The third light-hole miniband of a GaAs/AlGaAs superlattice with four layers in 15.5 nm

At zero in-plane momentum, a light hole's envelope u(z) has H = −(d/dz) p (d/dz) + V, with p = (38.1/m) meV nm² for a relative mass m. These model layers repeat without end:

layer | material | d (nm) | V (meV) | m
1 | Al0.4Ga0.6As | 2 | 200 | 0.13
2 | GaAs | 5 | 0 | 0.09
3 | Al0.3Ga0.7As | 1.5 | 150 | 0.12
4 | Al0.1Ga0.9As | 7 | 50 | 0.1

Enclose miniband 3 for all Bloch vectors, in meV.

All bounds are rounded outwards (lower ones down, upper ones up). Widths, gaps and percentages come from the printed bounds.

A free (Neumann) cut lets u jump, so it can only lower the levels. A hard (Dirichlet) one forces u = 0, and can only raise them. Neither leaves any dependence on the Bloch vector. Cutting all four interfaces leaves boxes with levels V + p(jπ/d)², from j = 0 if free and j = 1 if hard. Here p ≈ 293.08, 423.3, 317.5, 381.0 and pπ²/d² ≈ 723.1, 167.1, 1393, 76.74. Rounded outwards, the free levels start 0, 50, 126, 150 and the hard ones 127, 168, 357, 669.

Cutting through the middles of layers 1 and 3 leaves two wells.

between layers | lowest free levels ≥ | lowest hard levels ≤
1 and 3 | 35.0, 171.5 | 83.6, 341.5
3 and 1 | 68.5, 142.5, 292.6 | 97.0, 239.0, 478.8

Sorted, these put miniband 3 in [142.5, 239.0] and miniband 4 above 171.5, which doesn't separate them.

Each level is certified by a count. A layer's solution with end values u and w gives ⟨H − E⟩ = a(u² + w²) − 2buw, where q = √(|E − V|/p), a = pq cot qd and b = pq/sin qd (hyperbolic if E < V). Adding these forms gives an exact Schur complement, a cyclic matrix in which neighbouring interfaces couple by −b (the last by +b if u is antiperiodic). So the levels below E number Σ ⌊qd/π⌋, over layers with E > V, plus that matrix's negative pivots (Wittrick–Williams).

By Floquet theory the bottom of miniband 3 is the third periodic level. At E = 153.5, with p and q unrounded in the later columns:

layer | E − V | q | qd | a | b
1 | −46.5 | 0.3983 | 0.797 | 176.301 | 132.114
2 | 153.5 | 0.6022 | 3.011 | −1937.984 | 1954.678
3 | 3.5 | 0.1050 | 0.157 | 209.914 | 212.544
4 | 103.5 | 0.5212 | 3.648 | 357.664 | −409.093

From the interface before layer 1, the diagonal is 533.965, −1761.683, −1728.070, 567.578 and the corner entry 409.093. These rounded entries have pivots 534, −1794, 401, 0.16, of the same signs as the exact ones, so the count is 1 + 1 = 2 and the bottom is above 153.5.

The top of miniband 3 is the third antiperiodic level. At E = 191.3:

layer | E − V | q | qd | a | b
1 | −8.7 | 0.1723 | 0.345 | 152.29 | 143.68
2 | 191.3 | 0.6722 | 3.361 | 1275.32 | −1306.68
3 | 41.3 | 0.3607 | 0.541 | 190.60 | 222.36
4 | 141.3 | 0.6090 | 4.263 | 111.93 | −257.61

From the interface before layer 1, the diagonal is 264.22, 1427.61, 1465.92, 302.53 and the corner entry −257.61. These rounded entries have pivots 264, 1349, 201, −0.65, of the same signs as the exact ones, so the count is 2 + 1 = 3 and the top is below 191.3.

Bisecting on the same count gives the levels for each choice of cut:

cut at | bottom ≥ | top ≤ | excess over the last row's width | time
every interface | 126 | 357 | 513% | –
every barrier | 142.5 | 239.0 | 156% | 0.3 s
middle of layer 1 only | 152.9 | 192.7 | 5.6% | 66 ms on average
middle of layer 2 only | 93 | 219 | 234% | –
middle of layer 3 only | 150.9 | 206.4 | 47% | –
middle of layer 4 only | 93.6 | 193.4 | 165% | –
no cut | 153.51 | 191.21 | – | 41 ms

The free cut in layer 3 loses about 2.6 at the bottom. Adding γu² just after it and subtracting γu² just before it changes nothing in the uncut crystal, but makes the bound 152.84 at γ = 23, 153.51 at γ = 46 and 150.56 at γ = 91 meV nm. These γ are chosen from the uncut crystal's edge state, as about half, once and twice its p(du/dz)/u ≈ 45.7 there.

With no cut, the bottom is also at most 153.52 and the top at least 191.20, so the width lies in [37.68, 37.70]. Miniband 2 ends in [93.50, 93.51], so the gap below lies in [60.00, 60.02]. Miniband 4 starts in [220.30, 220.31], so the gap above lies in [29.09, 29.11].